Two-sided Dirac bounds for an inner electron in a screened Ge atom

In the continuum in three dimensions (ħ = c = 1, unit mass), the radial Dirac equations are G′ + κG/r = (1 + E − V)F and F′ − κF/r = (1 − E + V)G, with V = −0.234/(r(1 + 0.016r)²). This is a rounded one-electron model for Z = 32, with mc² taken as 511 keV. The less singular solution is taken at r = 0. Bound the lowest level above −1 for κ = −1 (1s1/2), κ = −2 (2p3/2) and κ = 1 (2p1/2). Errors are relative to the binding energy 1 − E.

Bounds are rounded outwards (lower ones down, upper ones up). Errors come from the printed numbers.

Eliminating F shows that Q = ∫[(G′ + κG/r)²/(1 + E − V) + (1 − E + V)G²] dr vanishes on an eigenfunction. Its denominator is positive for E > −1, as V ≤ 0. Completing the square with any guess y(r) for −F/G gives Q ≥ ∫(1 + y²)(L − E)G² dr, where L = V + (1 − y² + y′ − 2κy/r)/(1 + y²). So E ≥ inf L. Since Q falls as E rises, any G with Q < 0 at a trial energy under 1 puts a level below it (Talman's minimax). Averages are taken in G². From a simple start, and with coefficients from convex optimization, each step adds the term that does best and can be rounded and proved in interval arithmetic, with near ties going to the shorter formula. A few of the others, picked by rank, are compared with it, using unrounded and uncertified optima. The tables give L at a few radii, the lower bound's error, and the time to round and prove it. Errors are measured from the middle of a validated node count's interval.

Take κ = −1 (1s1/2). As V ≥ −0.234/r, E ≥ √(1 − 0.234²) ≥ 0.9722 (31%).
1. With y = 0.119, L = V + (0.985839 + 0.238/r)/1.014161 ≥ 0.972, tightest at r = ∞.
2. Adding r/(20 + r) removes 96% of the error. That gain would be 99% as large with e^(−0.05r) and 34% with r/√(1 + r²). With y = 0.12 − 0.0158r/(20 + r), y′ + 2y/r = 0.24/r − 0.0316(30 + r)/(20 + r)² and L ≥ 0.97848, tightest at r ≈ 3.5.
3. Adding e^(−0.1r) removes 98% of the error. That gain would be 99% as large with r e^(−0.05r) and 42% with r e^(−r). With y = 0.128 − 0.02624r/(20 + r) − 0.009265e^(−0.1r), y′ + 2y/r = 0.256/r − 0.05248(30 + r)/(20 + r)² + 0.0009265(r − 20)e^(−0.1r)/r and L ≥ 0.9787483, tightest at r ≈ 2.6 and 10.
4. Adding r/(25 + r²) removes 84% of the error. That gain would be 88% as large with 1/(5 + r) and 54% with r/√(400 + r²). With y = 0.1258 − 0.02218r/(20 + r) − 0.007129e^(−0.1r) + 0.00087r/(25 + r²), y′ + 2y/r = 0.2516/r − 0.04436(30 + r)/(20 + r)² + 0.0007129(r − 20)e^(−0.1r)/r + 0.00087(75 + r²)/(25 + r²)² and L ≥ 0.97875352, tightest at r ≈ 4.8 and 10.
A node count gives 0.978754502 < E < 0.978754503.
step | L(0.9) | L(2.8) | L(5.7) | L(10) | L(20) | error | time
1 | 0.9802 | 0.9793 | 0.9788 | 0.9782 | 0.9771 | 32% | 20 ms
2 | 0.97997 | 0.97852 | 0.97860 | 0.97893 | 0.97934 | 1.3% | 70 ms
3 | 0.9788078 | 0.9787485 | 0.9787528 | 0.9787484 | 0.9788102 | 0.029% | 0.2 s
4 | 0.97875849 | 0.97875409 | 0.97875363 | 0.97875354 | 0.9787745 | 0.0046% | 0.4 s
G = r e^(−0.24r) has ⟨V⟩ ≈ −0.04962923 and ⟨0.24²/(1.978785 − V)⟩ ≈ 0.02841400, whose sum is below −0.021215, so E ≤ 0.978785 (0.14%). G = r^0.97 e^(−0.23r) has ⟨V⟩ ≈ −0.048971562 and ⟨(0.03/r + 0.23)²/(1.9787557 − V)⟩ ≈ 0.027727172, whose sum is below −0.0212443, so E ≤ 0.9787557 (0.0056%). The Schrödinger equation gives about 0.979124, rest mass included, which these bounds exclude even without the node count.

Take κ = −2 (2p3/2). As V ≥ −0.234/r, E ≥ √(1 − (0.234/2)²) ≥ 0.99313 (241%).
1. With y = 0.059, L = V + (0.996519 + 0.236/r)/1.003481 ≥ 0.99306, tightest at r = ∞.
2. Adding 1/(50 + r) removes 99.9% of the error. That gain would be 99% as large with r/(100 + r). With y = 0.03063 + 1.419/(50 + r), y′ + 4y/r = 0.12252/r + 1.419(200 + 3r)/(r(50 + r)²) and L ≥ 0.997981, tightest at r ≈ 17 and 75.
3. Adding e^(−0.1r) removes 98% of the error. That gain would be 94% as large with r e^(−0.05r). With y = 0.030468 + 1.43237/(50 + r) − 0.0004138e^(−0.1r), y′ + 4y/r = 0.121872/r + 1.43237(200 + 3r)/(r(50 + r)²) + 0.00004138(r − 40)e^(−0.1r)/r and L ≥ 0.997984693, tightest at r ≈ 16 and 42.
A node count gives 0.9979847619 < E < 0.9979847621.
step | L(6) | L(14) | L(24) | L(38) | L(60) | error | time
1 | 0.99979 | 0.99870 | 0.99777 | 0.99687 | 0.99597 | 244% | 20 ms
2 | 0.9980326 | 0.9979818 | 0.9979828 | 0.9979839 | 0.9979817 | 0.19% | 0.1 s
3 | 0.997985095 | 0.997984708 | 0.997984737 | 0.997984706 | 0.997985145 | 0.0034% | 0.3 s
G = r² e^(−0.1r) has ⟨V⟩ ≈ −0.00698712 and ⟨0.1²/(1.998001 − V)⟩ ≈ 0.00498761, whose sum is below −0.001999, so E ≤ 0.998001 (0.81%). G = r^1.84 e^(−0.092r) has ⟨V⟩ ≈ −0.007008777 and ⟨(0.16/r + 0.092)²/(1.9979891 − V)⟩ ≈ 0.004997802, whose sum is below −0.0020109, so E ≤ 0.9979891 (0.22%).

Take κ = 1 (2p1/2).
1. With y = −1.2 + 1.24r/(1 + r), y′ − 2y/r = 2.4/r − 1.24(1 + 2r)/(1 + r)² and L ≥ 0.99666, tightest at r ≈ 11.
2. Adding 1/(20 + r) removes 92% of the error. That gain would be 96% as large with r/(10 + r). With y = −1.78 + 1.8129r/(1 + r) + 1.264/(20 + r), y′ − 2y/r = 3.56/r − 1.8129(1 + 2r)/(1 + r)² − 1.264(40 + 3r)/(r(20 + r)²) and L ≥ 0.997827, tightest at r ≈ 6.8 and 24.
3. Adding r/(4 + r²) removes 57% of the error. That gain would be 86% as large with r e^(−r). With y = −2.74 + 2.7725r/(1 + r) + 1.42/(20 + r) + 0.837r/(4 + r²), y′ − 2y/r = 5.48/r − 2.7725(1 + 2r)/(1 + r)² − 1.42(40 + 3r)/(r(20 + r)²) − 0.837(4 + 3r²)/(4 + r²)² and L ≥ 0.997882, tightest at r ≈ 25.
A node count gives 0.99792320 < E < 0.99792321.
step | L(6) | L(13) | L(23) | L(37) | L(60) | error | time
1 | 1.00032 | 0.99672 | 0.99746 | 0.99786 | 0.99789 | 61% | 0.1 s
2 | 0.997871 | 0.997891 | 0.997828 | 0.997864 | 0.997922 | 4.6% | 0.3 s
3 | 0.998105 | 0.997920 | 0.997883 | 0.997905 | 0.997950 | 2.0% | 0.4 s
G = r² e^(−0.1r) has ⟨V⟩ ≈ −0.00698712 and ⟨(3/r − 0.1)²/(1.997948 − V)⟩ ≈ 0.00493466, whose sum is below −0.002052, so E ≤ 0.997948 (1.2%). G = r^1.79 e^(−0.0915r) has ⟨V⟩ ≈ −0.007239505 and ⟨(2.79/r − 0.0915)²/(1.9979263 − V)⟩ ≈ 0.005165776, whose sum is below −0.0020737, so E ≤ 0.9979263 (0.15%).

Without the node counts, the best bounds above put E(−2) − E(−1) between 9.8260 and 9.8294 keV, and E(1) − E(−2) between −0.055 and −0.029 keV, which fixes the sign of this spin–orbit splitting.